Exactly solvable pieces for the spin-1/2 Heisenberg model on a five-coordinated tetragonal net, J = (2/3, 1, 1/3)

Spins 1/2 sit on an infinite five-coordinated tetragonal net. Its 3D cell has eight sites (A1 to A8), and A6(0,−1,−1) is A6 shifted by (0,−1,−1) cells. Each cell's 20 bonds form three symmetry classes:
class 1, J₁ = 2/3: A1–A4, A2–A6(0,−1,−1), A3–A8(−1,0,0), A5–A7(−1,−1,0) (making dimers)
class 2, J₂ = 1: A1–A2, A1–A3, A2–A5, A3–A5, A4–A6, A4–A8, A6–A7, A7–A8 (making squares)
class 3, J₃ = 1/3: A1–A1(0,0,1), A2–A2(0,0,1), A3–A3(0,0,1), A4–A4(0,0,1), A5–A5(0,0,1), A6–A6(0,0,1), A7–A7(0,0,1), A8–A8(0,0,1) (making chains)
H = Σ J Sᵢ·Sⱼ counts each bond once, with ħ = 1. Bound the ground-state energy per site, e.

Decimal bounds are rounded outwards (lower ones down, upper ones up). Gaps and percentages come from the printed numbers.

Let cₖ be the mean of ⟨S·S⟩ over class k. The classes have 1/2, 1 and 1 bonds per site, so e = (1/3)c₁ + c₂ + (1/3)c₃. An operator inequality on a small piece, averaged over its symmetry copies, constrains c₁, c₂ and c₃ in any state. Minimizing e under such constraints gives a lower bound. A piece's sites are numbered as listed, and a sum of spins shares its letter with its quantum number.

Single bonds allow −3/4 ≤ c₁, c₂, c₃ ≤ 1/4, so e ≥ −5/4, with the optimum c = (−3/4, −3/4, −3/4).

Stars.
(a) On the three-arm star {A1, A2, A3, A4}, K = S₂+S₃+S₄ and T = S₁+K give S₁·K = (1/2)T(T+1) − (1/2)K(K+1) − 3/8, with minimum −5/4 at (K, T) = (3/2, 1) (next −3/4 at (1/2, 0), then 1/4 at (1/2, 1)). Its bonds 1–4 (class 1) and 1–2, 1–3 (class 2) give c₁ + 2c₂ ≥ −5/4, which the last optimum's −9/4 violates.
(b) On the four-arm star {A1, A2, A3, A1(0,0,1), A1(0,0,−1)}, K = S₂+S₃+S₄+S₅ and T = S₁+K give S₁·K = (1/2)T(T+1) − (1/2)K(K+1) − 3/8, with minimum −3/2 at (K, T) = (2, 3/2) (next −1 at (1, 1/2), then 0 at (0, 1/2)). Its bonds 1–2, 1–3 (class 2) and 1–4, 1–5 (class 3) give 2c₂ + 2c₃ ≥ −3/2, which the last optimum's −3 violates.
By (a) and (b), e = (1/3)(c₁ + 2c₂) + (1/6)(2c₂ + 2c₃) ≥ −5/12 − 1/4 = −2/3, now at c = (−1/4, −1/2, −1/4).

Complete multipartite pieces.
(c) On the square {A1, A5, A2, A3} (opposite corners first), K = S₁+S₂, L = S₃+S₄ and T = K+L give K·L = (1/2)T(T+1) − (1/2)L(L+1) − (1/2)K(K+1), with minimum −2 at (K, L, T) = (1, 1, 0) (next −1 at (1, 1, 1)). Its four bonds of class 2 give 4c₂ ≥ −2, which the last optimum's −2 just meets.
They gain nothing, as c = (−1/4, −1/2, −1/4) still satisfies all 3 inequalities kept for these pieces. The others are 2c₂ + 2c₃ ≥ −2, from equal weights on the square {A1, A2(0,0,1), A2, A1(0,0,1)} (opposite corners first); and 2c₁ + 2c₃ ≥ −2, from equal weights on the square {A1, A4(0,0,1), A4, A1(0,0,1)} (opposite corners first).

Trial states give upper bounds.
Point the spins in a plane, with A1 at 0°, A2 at 170°, A3 at 170°, A4 at 210°, A5 at 0°, A6 at 40°, A7 at 210°, A8 at 40°, and turn them by 80°, 275° and 170° per cell along the three axes. Then c₁ = (1/8)cos 145° + (1/8)cos 150°, c₂ = (1/4)cos 170° and c₃ = (1/4)cos 170°, so e ≤ −0.3984.
Put A2, A3, A4 and A7 down and A1, A5, A6 and A8 up, reversing with each step along the third axis. Then 3 of 4, 8 of 8 and 8 of 8 bonds are antiparallel, so c = (−1/8, −1/4, −1/4) and e ≤ −3/8 = −0.375.
On each antiparallel bond of class 1 or 2, with i up and j down, now apply exp(−2iθ SˣᵢSʸⱼ), and write s = sin θ, u = cos θ. These gates commute, and a partner of spin S shortens a site's mean spin by u^(2S). Summing 2S over a site's partners gives m = 3 (A1, A3, A4, A5, A7, A8) and 2 (A2, A6). With g = uᵐ⁻¹, a gated bond's ⟨S·S⟩ is multiplied by gᵢgⱼ + s(gᵢ + gⱼ), and any other's by u^(2S) for each partner that its ends don't share:
  c₁ = −(1/8)u⁴ − (3/8)su²
  c₂ = −(1/8)u³ − (1/8)u⁴ − (1/8)su − (3/8)su²
  c₃ = −(1/16)u⁴ − (3/16)u⁶
At s = 0.33, c ≈ (−0.2095, −0.3536, −0.1823) and e ≤ −0.4842.
Or isolate the squares {A1, A5, A2, A3} and {A4, A7, A6, A8}, repeated in every cell. Rotation-averaged ground states make all other bonds vanish. On {A1, A5, A2, A3}, the levels are those of (c). So e ≤ (−2 × 2)/8 = −1/2 = −0.5.

Each row keeps the pieces above it, except in the last column. Gaps run from the exact fractions above to the −1/2 of the product of pieces, relative to its magnitude.
pieces added | inequalities kept for these pieces (the strongest for each left side) | e ≥ | gap | e ≥ from these and single bonds
single bonds | 6 | −1.2500 | 150% | −1.2500
stars | 13 | −0.6667 | 33% | −0.6667
complete multipartite pieces | 3 | −0.6667 | 33% | −0.8334
The last column also rests on:
  for complete multipartite pieces, e = (1/4)(4c₂) + (1/6)(2c₁ + 2c₃) ≥ −1/2 − 1/3 = −5/6
Of the inequalities kept in all rows together, eleven aren't printed above, as no bound in the table needs them.

So −0.6667 ≤ e ≤ −0.5000. The product of pieces, with c = (0, −1/2, 0), leaves slack 1/4 in (a) and 1/2 in (b). Multiplied by 1/3 and 1/6, that is 50% and 50% of the gap of 1/6. With e ≤ −1/2, single bonds and the lettered inequalities force −0.500 ≤ c₂ ≤ 0.000.

Varying J₃ alone also uses:
  c₁ + 2c₃ ≥ −5/4, from equal weights on the three-arm star {A1, A4, A1(0,0,1), A1(0,0,−1)}
  c₂ + 2c₃ ≥ −5/4, from equal weights on the three-arm star {A1, A2, A1(0,0,1), A1(0,0,−1)}
  c₁ + 2c₂ + 2c₃ ≥ −7/4, from equal weights on the five-arm star {A1, A2, A3, A4, A1(0,0,1), A1(0,0,−1)}
The bound is then a broken line:
J₃ | optimal c | e ≥
0 to 1 | (−1/4, −1/2, −1/4) | −7/12 − (1/4)J₃
1 to 2 | (−1/4, −1/4, −1/2) | −1/3 − (1/2)J₃